Temple and Lehmann bounds for a charge screened by an exponential cloud in the s wave

In the continuum in three dimensions, H = −½∇² + V(r) in atomic units, with V(r) = −(1/r + 0.25)e^(−0.5r). Bound the lowest level E with ℓ = 0, using N-term polynomials in r times r e^(−r) or in r² times r e^(−0.25r²) as reduced radial functions. Errors are relative to the binding energy.

Bounds are rounded outwards (lower ones down, upper ones up). Errors and the gap come from the printed numbers; errors marked "under" are worst cases, rounded up.

Temple's bound, E ≥ ⟨H⟩ − σ²/(ρ − ⟨H⟩) with σ² = ⟨H²⟩ − ⟨H⟩², follows from (H − E)(H − ρ) ≥ 0. It needs a ρ above ⟨H⟩ and no higher than the rest of this sector's spectrum. Bargmann's limit on the number of levels, ∫ r max(−V, 0) dr/0.5 ≈ 6.000, doesn't exclude a second one, but a validated node count does, so ρ = 0. For reference, node counting gives −0.268584705 < E < −0.268584704. The tables give the N-term Ritz upper bound, that state's variance and Temple bound, and Lehmann's lower bound. Brackets give errors from the middle of the node count's interval.

For u = r e^(−r), Hu/u = 1/r − 0.5 − e^(−0.5r)/r − 0.25e^(−0.5r). ⟨1/r⟩ = 1, ⟨e^(−0.5r)/r⟩ = 0.64 and ⟨e^(−0.5r)⟩ = 0.512, so ⟨H⟩ ≈ −0.268000. The square is 1/r² − 1/r + 0.25 − 2e^(−0.5r)/r² + 0.5e^(−0.5r)/r + 0.25e^(−0.5r) + e^(−r)/r² + 0.5e^(−r)/r + 0.0625e^(−r), so ⟨H²⟩ ≈ 2.00000000 − 1.00000000 + 0.25000000 − 3.20000000 + 0.32000000 + 0.12800000 + 1.33333333 + 0.22222222 + 0.01851852 ≈ 0.07207407 and σ² ≈ 0.00025007. Temple subtracts 0.00025007/0.26800 ≈ 0.0009331.
With u normalized and ru added, the matrices of 1, H and H² are S ≈ [[1, 1.5], [1.5, 3]], H ≈ [[−0.268, −0.4156], [−0.4156, −0.36016]] and G ≈ [[0.0720741, 0.107711], [0.107711, 0.952896]]. From the unrounded entries, Ritz's equation is λ² − 0.1101867λ − 0.1016006 ≈ 0. Lehmann's bound, the best Temple bound in the span, is the root below ρ of det(G − ρH − λ(H − ρS)), here λ² − 2.517107λ − 0.7490425 ≈ 0.
N | Ritz | its σ² | its Temple bound | Lehmann
1 | −0.26800 (0.22%) | 0.000250 | −0.26894 (0.13%) | −0.26894 (0.13%)
2 | −0.26838 (0.076%) | 0.000603 | −0.2707 (0.79%) | −0.26887 (0.11%)
3 | −0.2685819 (0.0010%) | 0.0000223 | −0.268665 (0.030%) | −0.2685941 (0.0035%)
4 | −0.268584675 (0.000011%) | 5.98×10⁻⁷ | −0.2685870 (0.00085%) | −0.26858527 (0.00021%)
6 | −0.2685847028 (under 9×10⁻⁷%) | 5.28×10⁻⁸ | −0.26858490 (0.000073%) | −0.268584722 (6.5×10⁻⁶%)
At N = 6 (50 ms), the Ritz state's innermost 1% of probability carries 88% of σ², and its outermost 1% carries 1%.

For u = r e^(−0.25r²), Hu/u = 0.75 − 0.125r² − e^(−0.5r)/r − 0.25e^(−0.5r). ⟨r²⟩ = 3, ⟨e^(−0.5r)/r⟩ ≈ 0.448266 and ⟨e^(−0.5r)⟩ ≈ 0.475105, so ⟨H⟩ ≈ −0.192042. The square is 0.5625 − 0.1875r² + 0.015625r⁴ − 1.5e^(−0.5r)/r − 0.375e^(−0.5r) + 0.25r e^(−0.5r) + 0.0625r²e^(−0.5r) + e^(−r)/r² + 0.5e^(−r)/r + 0.0625e^(−r), so ⟨H²⟩ ≈ 0.5625 − 0.5625 + 0.2344 − 0.6724 − 0.1782 + 0.1647 + 0.0685 + 0.5232 + 0.1374 + 0.0155 ≈ 0.2931 and σ² ≈ 0.2562. Temple subtracts 0.2562/0.1920 ≈ 1.334.
Adding r²u gives S ≈ [[1, 3], [3, 15]], H ≈ [[−0.192042, −0.557935], [−0.557935, 0.928216]] and G ≈ [[0.293093, 0.360317], [0.360317, 3.03579]]. From the unrounded entries, Ritz's equation is λ² − 0.232533λ − 0.0815913 ≈ 0. Lehmann's is λ² + 0.186133λ − 1.55234 ≈ 0.
N | Ritz | its σ² | its Temple bound | Lehmann
1 | −0.192 (29%) | 0.256 | −1.53 (470%) | −1.53 (470%)
2 | −0.192 (29%) | 0.261 | −1.56 (481%) | −1.35 (403%)
3 | −0.232 (14%) | 0.2547 | −1.33 (395%) | −0.956 (256%)
4 | −0.235 (13%) | 0.268 | −1.38 (414%) | −0.916 (241%)
6 | −0.247 (8.0%) | 0.272 | −1.35 (403%) | −0.779 (190%)
8 | −0.253 (5.8%) | 0.271 | −1.33 (395%) | −0.705 (162%)
At N = 8 (1.2 s), the Ritz state's innermost 1% of probability carries 81% of σ², and its outermost 1% carries 1%.

With ρ = 0, the tables give at best −0.268584722 ≤ E ≤ −0.2685847028, a gap of 7.1×10⁻⁶%.